Three strictly correlated electrons in a row of two model atoms

On a continuous line, the density ρ is a sum of normalized peaks, with weights 0.75 for exp(−|x|) and 2.25 for exp(−2|x − 6|). Pairs at distance d repel with w = 1/(d + 1). V is the least mean repulsion of any plan, a joint distribution of the three positions with density ρ.

Bounds on the repulsion are rounded outwards (lower ones down, upper ones up), but the terms of a sum to the nearest. Gaps come from the printed numbers.

Let N(x) be the mean number to the left of x. For falling, convex w, Seidl's plan is optimal (Colombo, De Pascale and Di Marino): draw t uniformly from (0, 1), and put the electrons where N(x) = t, t + 1 and t + 2. It keeps the count in every interval as steady as whole numbers allow. Here the electrons' territories meet at x = 5.25 and 6.06.

To bound its energy, cut t into K equal slices. Since w is convex, a pair's mean repulsion in a slice is at least w at its mean distance (Jensen), and at most the chord of w there, drawn across all distances that the positions' ranges allow (w at the least, if they are unbounded). For K = 5, with the chords from unrounded positions:
t | ranges of the positions | mean positions | repulsion ≥ | ≤
0 to 0.2 | −∞ to −0.63, 5.25 to 5.54, 6.06 to 6.17 | −1.629, 5.412, 6.113 | 0.1244 + 0.1144 + 0.5879 ≥ 0.826 | 0.872
0.2 to 0.4 | −0.63 to 0.07, 5.54 to 5.73, 6.17 to 6.31 | −0.24, 5.64, 6.24 | 0.1453 + 0.1337 + 0.6250 ≥ 0.904 | 0.912
0.4 to 0.6 | 0.07 to 0.92, 5.73 to 5.86, 6.31 to 6.52 | 0.433, 5.797, 6.409 | 0.1571 + 0.1433 + 0.6203 ≥ 0.920 | 0.929
0.6 to 0.8 | 0.92 to 4.48, 5.86 to 5.97, 6.52 to 6.86 | 2.402, 5.915, 6.671 | 0.2216 + 0.1898 + 0.5695 ≥ 0.980 | 1.075
0.8 to 1 | 4.48 to 5.25, 5.97 to 6.06, 6.86 to ∞ | 4.961, 6.012, 7.366 | 0.4876 + 0.2937 + 0.4248 ≥ 1.206 | 1.444

Averaging over the slices, with the last upper bound standing for V in gap/V:
K | V ≥ | V ≤ | gap/V | time
1 | 0.890 | 2.554 | 170% | 0.01 s
2 | 0.923 | 1.302 | 39% | 0.01 s
5 | 0.9672 | 1.0464 | 8.1% | 0.02 s
20 | 0.9772 | 0.9868 | 0.98% | 0.07 s
100 | 0.97831 | 0.97931 | 0.10% | 0.3 s
500 | 0.978406 | 0.978535 | 0.013% | 1 s

The dual certificate is the Kantorovich potential u, whose slope at x is the leftward force from the other electrons when one is at x. With u(−∞) = 0, uncertified and from unrounded positions:
x | ρ | N(x) | the others | u′ | u
−3 | 0.019 | 0.019 | 5.3, 6.1 | 0.021 | 0.207
−2 | 0.051 | 0.051 | 5.3, 6.1 | 0.026 | 0.231
−1 | 0.14 | 0.138 | 5.5, 6.1 | 0.033 | 0.261
0 | 0.38 | 0.375 | 5.7, 6.3 | 0.041 | 0.298
1 | 0.14 | 0.612 | 5.9, 6.5 | 0.052 | 0.344
2 | 0.052 | 0.700 | 5.9, 6.7 | 0.073 | 0.406
3 | 0.024 | 0.734 | 5.9, 6.7 | 0.109 | 0.495
4 | 0.048 | 0.764 | 5.9, 6.8 | 0.185 | 0.637
5 | 0.31 | 0.900 | 6.0, 7.2 | 0.344 | 0.894
6 | 2.3 | 1.874 | 4.9, 7.1 | −0.001 | 1.226
7 | 0.30 | 2.847 | 4.8, 6.0 | −0.344 | 0.862
8 | 0.041 | 2.979 | 5.2, 6.0 | −0.184 | 0.606

Moving the peaks, with their shapes fixed (K = 200):
centres | V ≥ | V ≤
0, 3 | 1.15694 | 1.15744
0, 4.5 | 1.04457 | 1.04501
0, 9 | 0.90811 | 0.90854
0, 12 | 0.87185 | 0.87232